Two-sided Dirac bounds for a quark with scalar confinement

In the continuum in two dimensions (ħ = c = 1, unit mass), the radial Dirac equations are G′ + κG/r = (1 + S + E − V)F and F′ − κF/r = (1 + S − E + V)G, with V = 0 and S = 0.4 ln(1 + r). Bound the lowest level above −1 for κ = −1/2, κ = −3/2 and κ = 1/2. Errors are relative to E.

Bounds are rounded outwards (lower ones down, upper ones up). Errors come from the printed numbers.

Eliminating F shows that Q = ∫[(G′ + κG/r)²/(1 + S + E − V) + (1 + S − E + V)G²] dr vanishes on an eigenfunction. Its denominator is positive for E > −1, as V ≤ S. Completing the square with any guess y(r) for −F/G gives Q ≥ ∫(1 + y²)(L − E)G² dr, where L = V + ((1 + S)(1 − y²) + y′ − 2κy/r)/(1 + y²). So E ≥ inf L. Since Q falls as E rises, any G with Q < 0 at a trial energy puts a level below it (Talman's minimax). Averages are taken in G². From a simple start, and with coefficients from convex optimization, each step adds the term that does best and can be rounded and proved in interval arithmetic, with near ties going to the shorter formula. A few of the others, picked by rank, are compared with it, using unrounded and uncertified optima. The tables give L at a few radii, the lower bound's error, and the time to round and prove it. Errors are measured from the middle of a validated node count's interval.

Take κ = −1/2.
1. With y = 0.2, L = V + (0.96(1 + S) + 0.2/r)/1.04 ≥ 1.371, tightest at r ≈ 1.0.
2. Adding r/(2 + r) removes 99% of the error. That gain would be 94% as large with e^(−0.5r) and 53% with r/(0.25 + r²). With y = 0.003 + 0.4386r/(2 + r), y′ + y/r = 0.003/r + 0.4386(4 + r)/(2 + r)² and L ≥ 1.462, tightest at r ≈ 0.35 and 1.9.
3. Adding r/√(4 + r²) removes 38% of the error. That gain would be 82% as large with r/(4 + r²) and 15% with r e^(−20r). With y = 0.0004 + 0.485r/(2 + r) − 0.029r/√(4 + r²), y′ + y/r = 0.0004/r + 0.485(4 + r)/(2 + r)² − 0.029(8 + r²)/(4 + r²)^(3/2) and L ≥ 1.46245, tightest at r ≈ 1.6.
4. Adding r/(1 + r²) removes 87% of the error. That gain would be 95% as large with r e^(−0.5r) and 82% with r e^(−0.2r). With y = 0.00007 + 0.518r/(2 + r) − 0.04876r/√(4 + r²) − 0.00379r/(1 + r²), y′ + y/r = 0.00007/r + 0.518(4 + r)/(2 + r)² − 0.04876(8 + r²)/(4 + r²)^(3/2) − 0.00758/(1 + r²)² and L ≥ 1.463091, tightest at r ≈ 0.87 and 2.5.
A node count gives 1.4631828 < E < 1.4631829.
step | L(0.2) | L(0.68) | L(1.5) | L(2.5) | L(4) | error | time
1 | 1.952 | 1.397 | 1.390 | 1.463 | 1.565 | 6.3% | 20 ms
2 | 1.4639 | 1.4628 | 1.4623 | 1.4628 | 1.4703 | 0.081% | 80 ms
3 | 1.46269 | 1.46331 | 1.46246 | 1.46321 | 1.46792 | 0.050% | 0.2 s
4 | 1.463112 | 1.463094 | 1.463132 | 1.463092 | 1.46438 | 0.0063% | 0.4 s
G = √r e^(−0.56r) has ⟨V + S⟩ ≈ 0.37351 and ⟨0.56²/(2.484 + S − V)⟩ ≈ 0.11012, whose sum is below 0.484, so E ≤ 1.484 (1.4%). G = √r e^(−1.06√(r² + 6.25)) has ⟨V + S⟩ ≈ 0.3559680 and ⟨(1.06r/√(6.25 + r²))²/(2.46331 + S − V)⟩ ≈ 0.1073345, whose sum is below 0.46331, so E ≤ 1.46331 (0.0087%). The Schrödinger equation gives about 1.5061, rest mass included, which these bounds exclude even without the node count.

Take κ = −3/2.
1. With y = 0.2, L = V + (0.96(1 + S) + 0.6/r)/1.04 ≥ 1.614, tightest at r ≈ 2.3.
2. Adding 1/(5 + r) removes 91% of the error. That gain would be 99.8% as large with r/√(25 + r²). With y = 0.48 − 2.1/(5 + r), y′ + 3y/r = 1.44/r − 2.1(15 + 2r)/(r(5 + r)²) and L ≥ 1.652, tightest at r ≈ 2.2.
3. Adding e^(−r) removes 95% of the error. That gain would be 96% as large with r/(0.25 + r²). With y = 0.472 − 2.0335/(5 + r) − 0.0536e^(−r), y′ + 3y/r = 1.416/r − 2.0335(15 + 2r)/(r(5 + r)²) + 0.0536(r − 3)e^(−r)/r and L ≥ 1.65549, tightest at r ≈ 1.3 and 3.6.
A node count gives 1.655667 < E < 1.655668.
step | L(0.8) | L(1.7) | L(2.7) | L(4) | L(6) | error | time
1 | 1.861 | 1.629 | 1.620 | 1.662 | 1.738 | 2.5% | 10 ms
2 | 1.6990 | 1.6534 | 1.6526 | 1.6540 | 1.6535 | 0.22% | 90 ms
3 | 1.65718 | 1.65556 | 1.65555 | 1.65551 | 1.65592 | 0.011% | 0.2 s
G = r^(3/2) e^(−0.66r) has ⟨V + S⟩ ≈ 0.53051 and ⟨0.66²/(2.668 + S − V)⟩ ≈ 0.13648, whose sum is below 0.668, so E ≤ 1.668 (0.74%). G = r^(3/2) e^(−1.17√(r² + 16)) has ⟨V + S⟩ ≈ 0.5189933 and ⟨(1.17r/√(16 + r²))²/(2.65579 + S − V)⟩ ≈ 0.1367956, whose sum is below 0.65579, so E ≤ 1.65579 (0.0074%).

Take κ = 1/2.
1. With y = −0.759/r + 0.25, y′ − y/r = 1.518/r² − 0.25/r and L ≥ 1.634, tightest at r ≈ 0 and 2.5.
2. Adding 1/(2 + r) removes 95% of the error. That gain would be 99% as large with r/(5 + r). With y = −0.71/r + 0.39 − 0.778/(2 + r), y′ − y/r = 1.42/r² − 0.39/r + 1.556(1 + r)/(r(2 + r)²) and L ≥ 1.6652, tightest at r ≈ 1.1 and 3.1.
3. Adding r/√(100 + r²) removes 98% of the error. That gain would be 99.5% as large with e^(−0.1r). With y = −0.7493/r + 0.3116 − 0.4749/(2 + r) + 0.108635r/√(100 + r²), y′ − y/r = 1.4986/r² − 0.3116/r + 0.9498(1 + r)/(r(2 + r)²) − 0.108635r²/(100 + r²)^(3/2) and L ≥ 1.666932, tightest at r ≈ 2.3 and 4.5.
A node count gives 1.6669634 < E < 1.6669636.
step | L(0.5) | L(1.6) | L(2.7) | L(4.1) | L(6) | error | time
1 | 1.866 | 1.665 | 1.636 | 1.667 | 1.725 | 2.0% | 80 ms
2 | 1.6859 | 1.6662 | 1.6655 | 1.6666 | 1.6761 | 0.11% | 0.2 s
3 | 1.667089 | 1.666964 | 1.666940 | 1.666937 | 1.667207 | 0.0019% | 0.3 s
G = r^(3/2) e^(−0.64r) has ⟨V + S⟩ ≈ 0.53935 and ⟨(2/r − 0.64)²/(2.68 + S − V)⟩ ≈ 0.14016, whose sum is below 0.68, so E ≤ 1.68 (0.78%). G = r^(3/2) e^(−1.11√(r² + 16)) has ⟨V + S⟩ ≈ 0.52841949 and ⟨(2/r − 1.11r/√(16 + r²))²/(2.667 + S − V)⟩ ≈ 0.13857947, whose sum is below 0.667, so E ≤ 1.667 (0.0022%).

Without the node counts, the best bounds above put E(−3/2) − E(−1/2) between 0.19218 and 0.19270, and E(1/2) − E(−3/2) between 0.01114 and 0.01151, which fixes the sign of this spin–orbit splitting.